Choosing moments to bound the energy of a seven-site cluster with 10 bonds in the Hubbard model

The seven sites have one orbital each, and the 10 bonds are 1–2–3–4–5, 1–3, 1–5, 1–7, 2–7, 3–7 and 4–6. The Hamiltonian is H = −t Σ hᵢⱼ + U Σ nᵢ↑nᵢ↓, where hᵢⱼ = Σσ (c†ᵢσ cⱼσ + h.c.) hops along a bond. Here t = 1 and U = 8, so energies are in units of t.

E₀ is the lowest energy of this finite lattice model with seven electrons. Which of 11 families of constraints raise a lower bound on it most cheaply?

Bounds are rounded outwards (lower ones down, upper ones up), and in the table of candidates, shares between 1.5% and 2% are rounded down. Unless stated otherwise, gaps and percentages come from the printed numbers.

The one-electron levels are −3.253, −1.360, −0.319, 0.519, 1, 1.276 and 2.137, so seven free electrons leave an open shell, with one in the orbital at 0.519, at a total of −9.35. With the interaction, the best determinant found gives E₀ ≤ −1.932, and a Lanczos vector of spin 1/2 over 1225 determinants gives E₀ ≤ −2.469. Their difference, 0.537, serves as the correlation energy.

A ground state chosen with total Sᶻ = ½ makes the matrix ⟨A†B⟩ positive semidefinite for A, B in any list of operators, and has ⟨A†(Σnᵢ − 7)⟩ = ⟨A†(Sᶻ − ½)⟩ = 0, so the least ⟨H⟩ under these conditions is a lower bound. The first list has 1, cᵢσ, nᵢ, nᵢ↑nᵢ↓, cᵢ↑cᵢ↓, the spins Sᵢ and their adjoints. Averaging over the symmetry (2↔7) leaves 223 unknown moments, and the bound is −8.681. No state has the optimal moments found. They make site 4 empty, single and double with probabilities p₀ = 0.000, p₁ = 1.000 and p₂ = 0.000, for which Cauchy–Schwarz limits √(⟨h₃₄⟩² + ⟨h₄₅⟩² + ⟨h₄₆⟩²) to √(8p₁)(√p₀ + √p₂) = 0.00, yet they have √(0.969² + 0.854² + 1.404²) = 1.91.

At site 2 the equations of motion are
  [c₂↑, H] = −c₁↑ − c₃↑ − c₇↑ + 8n₂↓c₂↑,
  [n₂↓c₂↑, H] = 8n₂↓c₂↑ − (n₂↓c₁↑ − S⁻₂c₁↓ + c†₁↓c₂↑c₂↓) − (n₂↓c₃↑ − S⁻₂c₃↓ + c†₃↓c₂↑c₂↓) − (n₂↓c₇↑ − S⁻₂c₇↓ + c†₇↓c₂↑c₂↓).
They suggest some of these 11 candidates, each taken together with adjoints, spin-rotated images and i ↔ j:
- Hubbard operators: nᵢ↓cᵢ↑ on the 7 sites
- singlet pairs: cᵢ↑cⱼ↓ − cᵢ↓cⱼ↑ on the 10 bonds
- triplet pairs: cᵢ↑cⱼ↑ on the 10 bonds
- spin-dressed electrons: Sᶻᵢcⱼ↑ + S⁻ᵢcⱼ↓ on the 10 bonds
- charge-dressed electrons: nᵢcⱼ↑ on the 10 bonds
- electron triples: cᵢ↑cᵢ↓cⱼ↑ on the 10 bonds
- distant spin dressings: Sᶻᵢcₖ↑ + S⁻ᵢcₖ↓ on the 8 pairs i, k two bonds apart
- distant pair dressings: c†ₖ↓cᵢ↑cᵢ↓ on the 8 pairs i, k two bonds apart
- two-site density matrices: ρ ⪰ 0 on the 10 bonds
- three-site density matrices: ρ ⪰ 0 on the 14 connected triples
- stationarity conditions: ⟨[H, A†B]⟩ = 0, true of any eigenstate, for A and B of the form cᵢ↑ or nᵢ↓cᵢ↑

Each round tries every candidate left. The table gives the share of the remaining gap that it closes, and in brackets the moments that it adds. Of those that close at least 2% and a third of the round's largest share, the best per added moment is kept. A row ends when its family is kept. We stop after six rounds. Figures for sets whose bounds aren't printed use unrounded values.

candidate | round 1 | round 2 | round 3 | round 4 | round 5 | round 6
Hubbard operators | 81% (94) | 68% (48)
singlet pairs | 69% (81) | 45% (66) | 1% (66) | 0% (66) | 0% (66) | 0% (51)
triplet pairs | 1% (123) | 3% (108) | 0% (108) | 0% (108) | 0% (108) | 0% (78)
spin-dressed electrons | 0% (403) | 24% (357) | 76% (475)
charge-dressed electrons | 68% (362) | 39% (316) | 13% (422) | 8% (647) | 10% (805)
electron triples | 0% (330) | 8% (298) | 0.1% (298) | 0.3% (268) | 0.1% (268) | <0.1% (238)
distant spin dressings | 0% (283) | 18% (283) | 11% (345) | 47% (630)
distant pair dressings | 4% (238) | 7% (238) | 1% (318) | 2% (579) | 3% (681) | 7% (850)
two-site density matrices | 52% (46)
three-site density matrices | 80% (1759) | 58% (1713) | 36% (1677) | 29% (1394) | 10% (1282) | 10% (1058)
stationarity conditions | 0% (122) | 3% (108) | 1.6% (89) | 2% (89) | 3% (89) | 3% (84)

round | added | moments | largest block | seconds for the kept set | E₀ ≥ | gap/correlation energy
1 | two-site density matrices | 269 | 17 | 0.2 | −5.450 | 555%
2 | Hubbard operators | 317 | 17 | 0.1 | −3.410 | 175%
3 | spin-dressed electrons | 792 | 27 | 0.7 | −2.698 | 43%
4 | distant spin dressings | 1422 | 39 | 1.8 | −2.591 | 23%
5 | charge-dressed electrons | 2227 | 54 | 7.5 | −2.579 | 20%
6 | three-site density matrices | 3285 | 54 | 20 | −2.568 | 18%

The spin-dressed electrons work together with the two-site density matrices: they raise the bound by under 0.001 in round 1, but by 0.704 in round 2. Once the Hubbard operators are in, the gain from three-site density matrices falls from 1.729 to 0.340. Leaving one family out of the final set multiplies its gap by 1.00 (two-site density matrices), 7.0 (Hubbard operators), 4.6 (spin-dressed electrons), 1.50 (distant spin dressings), 1.11 (charge-dressed electrons) and 1.11 (three-site density matrices).

Here are some uncertified moments of the optima found, beside the symmetry-averaged trial state's. Some spin correlations are left out.

moment | round 1 | round 2 | round 6 | trial state
⟨n₁⟩ | 0.998 | 0.997 | 1.005 | 1.007
⟨n₂⟩ | 1.000 | 0.999 | 0.994 | 0.989
⟨n₃⟩ | 0.998 | 0.998 | 1.001 | 1.008
⟨n₄⟩ | 1.002 | 1.004 | 1.002 | 1.003
⟨n₅⟩ | 1.002 | 1.003 | 1.005 | 1.004
⟨n₁↑n₁↓⟩ | 0.047 | 0.050 | 0.050 | 0.047
⟨n₂↑n₂↓⟩ | 0.048 | 0.038 | 0.035 | 0.032
⟨n₃↑n₃↓⟩ | 0.048 | 0.048 | 0.046 | 0.043
⟨n₄↑n₄↓⟩ | 0.050 | 0.064 | 0.051 | 0.049
⟨n₅↑n₅↓⟩ | 0.047 | 0.045 | 0.041 | 0.037
⟨h₁₂⟩ | 0.622 | 0.508 | 0.357 | 0.221
⟨h₁₃⟩ | 0.689 | 0.373 | 0.291 | 0.463
⟨h₁₅⟩ | 1.101 | 0.824 | 0.718 | 0.692
⟨h₂₃⟩ | 0.723 | 0.488 | 0.397 | 0.221
⟨h₂₇⟩ | 0.585 | 0.479 | 0.521 | 0.843
⟨S₁·S₂⟩ | – | – | −0.133 | −0.005
⟨S₁·S₃⟩ | – | – | −0.099 | −0.344
⟨S₁·S₅⟩ | – | – | −0.462 | −0.501
⟨S₂·S₃⟩ | – | – | −0.181 | −0.005

The mean occupations per one-electron orbital, each rounded on its own, are:

level | round 1 | round 2 | round 6 | trial state
−3.253 | 1.954 | 1.773 | 1.646 | 1.625
−1.360 | 1.867 | 1.544 | 1.452 | 1.424
−0.319 | 1.587 | 1.239 | 1.223 | 1.201
0.519 | 0.658 | 0.914 | 0.866 | 0.875
1.000 | 0.708 | 0.760 | 0.733 | 0.567
1.276 | 0.152 | 0.507 | 0.652 | 0.889
2.137 | 0.074 | 0.264 | 0.427 | 0.418

With the multipliers checked in interval arithmetic, the families kept give −2.568 ≤ E₀ ≤ −2.469. For other values of U, here is the bracket with the first list and Hubbard operators, and the share of it that one more family closes. Families that would need 1800 moments or more in the original model are left out.

U | −8 | −2 | 1 | 2 | 4 | 16
E₀ ≤ | −28.684 | −13.419 | −7.629 | −6.183 | −4.209 | −1.322
E₀ ≥ | −29.909 | −13.696 | −7.738 | −6.647 | −5.259 | −2.161
singlet pairs | 0% | 0% | 0% | 6% | 8% | 12%
triplet pairs | 0% | 0% | 0% | 0% | 0% | 0%
spin-dressed electrons | 17% | 40% | 74% | 76% | 73% | 87%
charge-dressed electrons | 33% | 52% | 45% | 28% | 17% | 14%
electron triples | 0% | 0% | 0% | 0% | 0% | 0.2%
distant spin dressings | 7% | 14% | 26% | 18% | 11% | 5%
distant pair dressings | 13% | 18% | 10% | 4% | 2% | 0.1%
two-site density matrices | 29% | 25% | 11% | 13% | 14% | 25%
stationarity conditions | 4% | 8% | 5% | 1% | 0.4% | 1%